Casimir bounds for V₁₅ as a triangle between two hexagons

All 15 sites are V⁴⁺ (s = 1/2). H = Σ J Sᵢ·Sⱼ over 24 bonds (model values, cm⁻¹):
J = 550 on 1–2, 3–4, 5–6, 7–8, 9–10, 11–12
J = 200 on 1–3, 1–5, 3–5, 7–9, 7–11, 9–11
J = 100 on 1–6, 2–3, 2–13, 4–5, 4–14, 6–15, 7–12, 8–9, 8–13, 10–11, 10–14, 12–15
Bound E₀, the lowest of its 32,768 energies, by splitting H into solvable pieces.

Bounds are rounded outwards (lower ones down, upper ones up). Gaps, the slack and its shares come from the printed numbers.

If H is a sum of pieces, E₀ is at least the sum of their lowest eigenvalues. S(A) sums the spins on the sites A, so S(A)² = Σ s(s+1) + 2Σ Sᵢ·Sⱼ. Two such spins of sizes a and b, coupled to c (written a ⊗ b → c), have S(A)·S(B) = [c(c+1) − a(a+1) − b(b+1)]/2. Images are under the 6 symmetries generated by (1 3 5)(2 4 6)(7 9 11)(8 10 12)(13 14 15) and (1 7)(2 8)(3 9)(4 10)(5 11)(6 12).

Minimizing each bond, E₀ ≥ −6×550×(1/2)×(1/2 + 1) − 6×200×(1/2)×(1/2 + 1) − 12×100×(1/2)×(1/2 + 1) = −4275. That would need S₁·S(2,3,5,6) = −4×0.75 = −3, below its minimum −1.5.

A star is a site with some of its neighbours. A linear program shares the couplings among stars:
  100 S₂·S(1,3,13) ≥ −100×(1/2)×(3/2 + 1) = −125 [6 images]
  200 S₁·S(2,5) ≥ −200×(1/2)×(1 + 1) = −200; likewise S₃·S(1,4), S₅·S(3,6), S₇·S(8,11), S₉·S(7,10) and S₁₁·S(9,12)
  250 S₁·S₂ ≥ −250×(1/2)×(1/2 + 1) = −187.5; likewise S₃·S₄, S₅·S₆, S₇·S₈, S₉·S₁₀ and S₁₁·S₁₂
Pairs in several pieces get their full J: 250 + 200 + 100 = 550 on 1–2 (and pairs equivalent by symmetry). So E₀ ≥ −6×125 − 6×200 − 6×187.5 = −3075. No weights do better: ⟨Sᵢ·Sⱼ⟩ = −0.75 on 1–2, 3–4, 5–6, 7–8, 9–10, 11–12; −0.25 on 1–3, 1–5, 1–6, 2–3, 2–13, 3–5, 4–5, 4–14, 6–15, 7–9, 7–11, 7–12, 8–9, 8–13, 9–11, 10–11, 10–14, 12–15 obeys all such inequalities at this energy. But it makes S(1,2,3)² = 2.25 + 2×(−0.75 − 2×0.25) = −0.25, below its minimum 0.75.

Adding triangles:
  100 S₁·S(2,3) ≥ −100×(1/2)×(1 + 1) = −100; likewise S₃·S(4,5), S₅·S(1,6), S₇·S(8,9), S₉·S(10,11) and S₁₁·S(7,12)
  50 S(1,2,3)² ≥ 50×(1/2)×(3/2) = 37.5; likewise S(1,5,6)², S(3,4,5)², S(7,8,9)², S(7,11,12)² and S(9,10,11)²
  100 S₂·S(1,13) ≥ −100×(1/2)×(1 + 1) = −100; likewise S₄·S(3,14), S₆·S(5,15), S₈·S(7,13), S₁₀·S(9,14) and S₁₂·S(11,15)
  250 S₁·S₂ ≥ −250×(1/2)×(1/2 + 1) = −187.5; likewise S₃·S₄, S₅·S₆, S₇·S₈, S₉·S₁₀ and S₁₁·S₁₂
Pairs in several pieces get their full J: 250 + 3×100 = 550 on 1–2; 2×100 = 200 on 1–3 (and pairs equivalent by symmetry). Subtract the squares' s(s+1) terms, 900×0.75 = 675. So E₀ ≥ −6×100 + 6×37.5 − 6×100 − 6×187.5 − 675 = −2775. Bicliques such as S(1,3)·S(2,5) gain nothing.

S(A)², S(B)² and S(A)·S(B) commute, so mixed pieces are solvable too, bonded or not:
  −40 S(1,2)·S(4,5,6) + 10 S(1,2)² + 30 S(4,5,6)² is least at 1 ⊗ 1/2 → 3/2: −40×0.5 + 10×2 + 30×0.75 = 22.5 [6 images]
  60 S(1,3)·S(2,4,5) + 60 S(1,3)² + 10 S(2,4,5)² is least at 1 ⊗ 3/2 → 1/2: 60×(−2.5) + 60×2 + 10×3.75 = 7.5 [6 images]
  50 S(1,2,13)² ≥ 50×(1/2)×(3/2) = 37.5; likewise S(3,4,14)², S(5,6,15)², S(7,8,13)², S(9,10,14)² and S(11,12,15)²
  250 S₁·S₂ ≥ −250×(1/2)×(1/2 + 1) = −187.5; likewise S₃·S₄, S₅·S₆, S₇·S₈, S₉·S₁₀ and S₁₁·S₁₂
  −100 S₁·S₁₃ ≥ −100×(1/2)×(1/2) = −25; likewise S₃·S₁₄, S₅·S₁₅, S₇·S₁₃, S₉·S₁₄ and S₁₁·S₁₅
Pairs in several pieces get their full J: 250 + 100 + 3×60 + 20 = 550 on 1–2; 120 + 2×60 − 40 = 200 on 1–3; 60 + 20 − 2×40 = 0 on 1–4, 2–4; 2×60 + 20 − 40 = 100 on 1–6; 100 − 100 = 0 on 1–13 (and pairs equivalent by symmetry). Subtract the squares' s(s+1) terms, 2460×0.75 = 1845. So E₀ ≥ 6×22.5 + 6×7.5 + 6×37.5 − 6×187.5 − 6×25 − 1845 = −2715.

Any state's mean energy bounds E₀ from above. A collinear state with 2, 3, 6, 8, 9, 12, 14 down frustrates 1–5, 2–3, 4–5, 7–11, 8–9, 10–11 and gives −6×137.5 − 4×50 − 8×25 + 4×25 + 2×50 = −1025. In a coupled state Sᵢ acts as gᵢS(A) (projection theorem), with g = 1 at first. Joining A to B adds the energy K times the product S(A)·S(B), where K = Σ J gᵢgⱼ over the bonds between them:
  S₅ with S₆, 1/2 ⊗ 1/2 → 0: product (0 − 0.75 − 0.75)/2 = −0.75, K = 550, energy −412.5.
  S₁₁ with S₁₂, 1/2 ⊗ 1/2 → 0: product (0 − 0.75 − 0.75)/2 = −0.75, K = 550, energy −412.5.
  S₁ with S₂, 1/2 ⊗ 1/2 → 0: product (0 − 0.75 − 0.75)/2 = −0.75, K = 550, energy −412.5.
  S₇ with S₈, 1/2 ⊗ 1/2 → 0: product (0 − 0.75 − 0.75)/2 = −0.75, K = 550, energy −412.5.
  S₃ with S₄, 1/2 ⊗ 1/2 → 0: product (0 − 0.75 − 0.75)/2 = −0.75, K = 550, energy −412.5.
  S₁₃ with S₁₅, 1/2 ⊗ 1/2 → 0: product (0 − 0.75 − 0.75)/2 = −0.75, K = 0, energy 0.
  S₉ with S₁₀, 1/2 ⊗ 1/2 → 0: product (0 − 0.75 − 0.75)/2 = −0.75, K = 550, energy −412.5.
So E₀ ≤ −6×412.5 = −2475, with S = 1/2 carried by S₁₄.

method | certified E₀ | relative gap to −2511.32
24 bonds | ≥ −4275.0 | 70%
+ 93 stars | ≥ −3075.0 | 22%
+ 8 triangles | ≥ −2775.0 | 10%
+ 6 bicliques | ≥ −2775.0 | 10%
30 pieces as above | ≥ −2715.0 | 8.1%
SDP, ⟨O†O⟩ ≥ 0 for O linear in the spins (19 moments, <0.1 s) | ≥ −3183.6 | 27%
SDP, O quadratic (712 moments, 8 s) | ≥ −2511.79 | 0.019%
collinear | ≤ −1025.0 | 59%
coupled | ≤ −2475.0 | 1.4%
matrix-product state (53 multiplets kept, S = 1/2, 2 s) | ≤ −2511.32 | 0

Uncertified ⟨Sᵢ·Sⱼ⟩, averaged over images, in the matrix-product state (coupled state in brackets): −0.737 (−0.750) on 1–2, −0.042 (0.000) on 1–3, 0.037 (0.000) on 1–6, −0.087 (0.000) on 2–13. The last split's slack, −2511.32 + 2715 = 203.68, divides among its pieces by how far their means in that state (from unrounded correlations) exceed their minima:
piece | mean | minimum | share with images
−100 S₁·S₁₃ | −7.7 | −25 | 51%
60 S(1,3)·S(2,4,5) + 60 S(1,3)² + 10 S(2,4,5)² | 19.3 | 7.5 | 35%
250 S₁·S₂ | −184.2 | −187.5 | 10%
−40 S(1,2)·S(4,5,6) + 10 S(1,2)² + 30 S(4,5,6)² | 23.7 | 22.5 | 4%
50 S(1,2,13)² | 37.8 | 37.5 | 1%
Rounding makes the shares total 101%.